Weighted Anderson clusters for a spin-(3/2, ½, 3/2) Heisenberg strip with three sites, one triangle and one square per cell

Each cell n ∈ ℤ has spins aₙ, bₙ and cₙ of lengths 3/2, ½ and 3/2 (ħ = 1), and

H = Σₙ [aₙ·bₙ + bₙ·cₙ + aₙ·cₙ + cₙ·aₙ₊₁ + cₙ·aₙ₊₂].

Bound the ground-state energy per cell, e, by sharing each coupling among its copies in a finite cluster, equally and then optimally.

Gaps come from the printed, rounded bounds.

If the translates of K add up to H, then e is at least K's lowest level. All bounds are verified and rounded outwards. On the consecutive sites b₁, c₁, a₂, b₂, c₂, a₃ (written b₁…a₃), equal shares give

K = a₂·b₂ + (1/2) (b₁·c₁ + b₂·c₂ + c₁·a₂ + c₂·a₃) + a₂·c₂ + c₁·a₃.

The lowest sectors of K begin at −10.049 for total spin 0 (13 multiplets), −9.612 for 1 (33), −8.479 for 2 (41) and −6.608 for 3 (37). So e ≥ −10.049.

The lowest multiplet has ⟨b₁·c₁⟩ = −1.06 and ⟨b₂·c₂⟩ = 0.72; ⟨c₁·a₂⟩ = −2.29 and ⟨c₂·a₃⟩ = −2.70. To first order, moving part of a positive coupling to a copy with a higher mean raises the level. Optimizing and rounding gives

K = a₂·b₂ + b₂·c₂ + a₂·c₂ + 0.5 c₁·a₂ + 0.5 c₂·a₃ + c₁·a₃.

The lowest sectors of K begin at −9.273 for total spin 0, −9.273 for 1, −8.235 for 2 and −6.438 for 3. So e ≥ −9.273. These shares leave b₁ out altogether.

Matrix-product states of bond dimension χ give e ≤ −7.492 (χ = 2), −7.881 (χ = 4), −7.981 (χ = 8), −8.017 (χ = 16), −8.031 (χ = 32) and −8.038 (χ = 48). For 6 of the 8 clusters tried, picked by their results, the table has the lower bound with equal shares, that level's total spin, and the bound with optimized shares. A gap is the distance to −8.038 as a fraction of |e| ≈ 8.038.

cluster | spins | states | equal shares | total spin | gap | optimized | gap | time
c₁…a₃ | 5 | 512 | −9.273 | ½ | 15% | −9.273 | 15% | 0.01 s
b₁…a₃ | 6 | 1024 | −10.049 | 0 | 25% | −9.273 | 15% | 0.03 s
b₁…b₃ | 7 | 2048 | −9.916 | ½ | 23% | −9.273 | 15% | 0.06 s
a₁…a₃ | 7 | 4096 | −8.891 | ½ | 11% | −8.629 | 7.4% | 0.1 s
c₁…c₃ | 7 | 4096 | −8.891 | ½ | 11% | −8.629 | 7.4% | 0.1 s
c₁…a₄ | 8 | 16384 | −8.696 | 0 | 8.2% | −8.478 | 5.5% | 0.4 s

So −8.478 ≤ e ≤ −8.038. The lower bound comes from the row c₁…a₄, by a separate certificate that is not printed. The cluster b₁…b₃, which cuts a₁·b₁, a₁·c₁, c₀·a₂ on the left and b₃·c₃, a₃·c₃, c₂·a₄ on the right, leaves an optimized gap of 1.235, which is 2.1 times the 0.591 of c₁…c₃, which cuts b₁·c₁, a₁·c₁, c₀·a₂ on the left and c₃·a₄, c₂·a₄, c₃·a₅ on the right. On c₁…c₃ optimizing gains 0.262. With the rest kept equal, reweighting aₙ·bₙ alone recovers 6% of the unrounded gain; bₙ·cₙ alone, 6%; aₙ·cₙ alone, 29%; cₙ·aₙ₊₁ alone, 32% (separate gains need not add up).

On c₁…a₄, the rounded shares below, listed from left to right, prove e ≥ −8.489. This cluster's −8.478 in the table above uses the shares before rounding. At the optimum, some state of the lowest level gives all copies of a term one mean. The means are uncertified.

term | copies' means at equal shares | new shares | common mean at the optimum | trial state
aₙ·bₙ | −1.19, 0.61 | 0.43, 0.57 | −0.230 | −0.196
bₙ·cₙ | 0.61, −1.19 | 0.56, 0.44 | −0.230 | −0.196
aₙ·cₙ | −2.54, −2.54 | 0.49, 0.51 | −2.553 | −2.424
cₙ·aₙ₊₁ | −2.69, −2.43, −2.69 | 0.08, 0.84, 0.08 | −2.684 | −2.655
cₙ·aₙ₊₂ | −2.98, −2.98 | 0.5, 0.5 | −2.780 | −2.568

With coupling J on cₙ·aₙ₊₂, the cluster b₁…a₃ has these rounded best shares. The upper bounds use χ ≤ 16.

J | equal-share bound | shares of bₙ·cₙ | cₙ·aₙ₊₁ | e ≥ | e ≤
0.25 | −7.773 | 0, 1 | 0.5, 0.5 | −6.944 | −6.314
0.5 | −8.505 | 0, 1 | 0.5, 0.5 | −7.693 | −6.821
1.5 | −11.665 | 0, 1 | 0.5, 0.5 | −10.923 | −9.351
2 | −13.329 | 0, 1 | 0.5, 0.5 | −12.618 | −10.776